A renormalized lower bound for the spin-½ Ising–Heisenberg J₁–J₂ chain with a field along z

Each site n ∈ ℤ has a spin Sₙ of length ½ (ħ = 1), and

H = Σₙ [Sₙ·Sₙ₊₁ + SᶻₙSᶻₙ₊₂ − 0.25 Sᶻₙ].

Bound the ground-state energy per site, e, by consistent marginals that a matrix-product tensor compresses.

Bounds are rounded outwards (lower ones down, upper ones up). Gaps come from the printed numbers.

Turning every second spin by π about z makes the summand −SˣₙSˣₙ₊₁ − SʸₙSʸₙ₊₁ + SᶻₙSᶻₙ₊₁ + SᶻₙSᶻₙ₊₂ − 0.25 Sᶻₙ, and all below is in that frame. Take the matrix-product state with A(↑) = [[8, −4], [4, 3]] and A(↓) = [[−7, −4], [4, −1]]. On the entries 11, 12, 22 of a symmetric M, its transfer map M → ΣAMAᵀ is [[113, −8, 32], [4, −1, −8], [32, 16, 10]], with leading eigenvalue 122.09. Contracting with the left and right fixed points [[0.777, −0.011], [−0.011, 0.223]] and [[0.777, 0.011], [0.011, 0.223]] (shown rounded) gives ⟨SˣₙSˣₙ₊₁⟩ = 0.1785, ⟨SʸₙSʸₙ₊₁⟩ = 0.1301, ⟨SᶻₙSᶻₙ₊₁⟩ = −0.0931, ⟨SᶻₙSᶻₙ₊₂⟩ = 0.0028 and ⟨Sᶻₙ⟩ = 0.0477, so e ≤ −0.4108. Bond dimension χ = 48 gives e ≤ −0.4383. The best product state found has −0.2586, which puts the correlation energy at about 0.1797. Gaps to −0.4383, in brackets below, are fractions of that.

Minimizing the energy over density matrices of a window whose left and right marginals agree gives e ≥ −0.542 on 3 sites (58%), −0.50001 on 4 (34%), −0.460 on 5 (12%), −0.457 on 6 (10%), −0.451 on 7 (7.1%) and −0.4474 on 8 (5.1%), the last in 15 s.

Beyond six sites, keep only ω = (1⊗W⊗1)ρ(1⊗W⊗1)ᵀ, of side 4χ², where W sends the inner spins to the product of their matrices: ↑↑ → [[48, −44], [44, −7]], ↑↓ → [[−72, −28], [−16, −19]], ↓↑ → [[−72, 16], [28, −19]], ↓↓ → [[33, 32], [−32, −15]], and so on. If R and L multiply in one more spin's matrix on the right and on the left, the next length's ω′ ⪰ 0 has tr_right ω′ = (1⊗R)ω(1⊗R)ᵀ and tr_left ω′ = (L⊗1)ω(L⊗1)ᵀ. The state is also averaged over the rotation by π about z, which the six-site ρ must respect. The true state meets all these conditions whatever the tensor, so each entry below is a lower bound on e. A column ends when it stalls, closes the gap or reaches a preset length.

sites | side of ρ | the tensor above | a χ = 3 tensor with energy −0.4292 | a χ = 4 tensor with energy −0.4352
8 | 256 | −0.451 (7.1%), 0.1 s | −0.450 (6.5%), 0.3 s | −0.4478 (5.3%), 3 s
12 | 4096 | −0.4478 (5.3%), 0.2 s | −0.4447 (3.6%), 0.9 s | −0.4430 (2.6%), 12 s
16 | 65536 | −0.4473 (5.0%), 0.3 s | −0.4433 (2.8%), 2 s | −0.4415 (1.8%), 24 s
24 | 2²⁴ | −0.4472 (5.0%), 0.5 s | −0.4424 (2.3%), 4 s | −0.44061 (1.3%), 48 s
32 | 2³² | not run | −0.4423 (2.2%), 6 s | not run

Compression leaves a gap of 0.00231 at best in this table, 3.9 times smaller than the 0.0091 of eight full sites. A random χ = 2 tensor gives −0.450 (6.5%) on 12 sites. Altogether −0.44061 ≤ e ≤ −0.4383. The lower bound comes from the table's entry for 24 sites and χ = 4, and the upper from the state with χ = 48, by separate certificates that are not printed.

uncertified mean, in the turned frame | optimum on 24 sites, χ = 4 | a trial state of large χ
SˣₙSˣₙ₊₁ | 0.1520 | 0.1513
SʸₙSʸₙ₊₁ | 0.1517 | 0.1512
SᶻₙSᶻₙ₊₁ | −0.0920 | −0.0921
SᶻₙSᶻₙ₊₂ | −0.0359 | −0.0350
Sᶻₙ | 0.0362 | 0.0349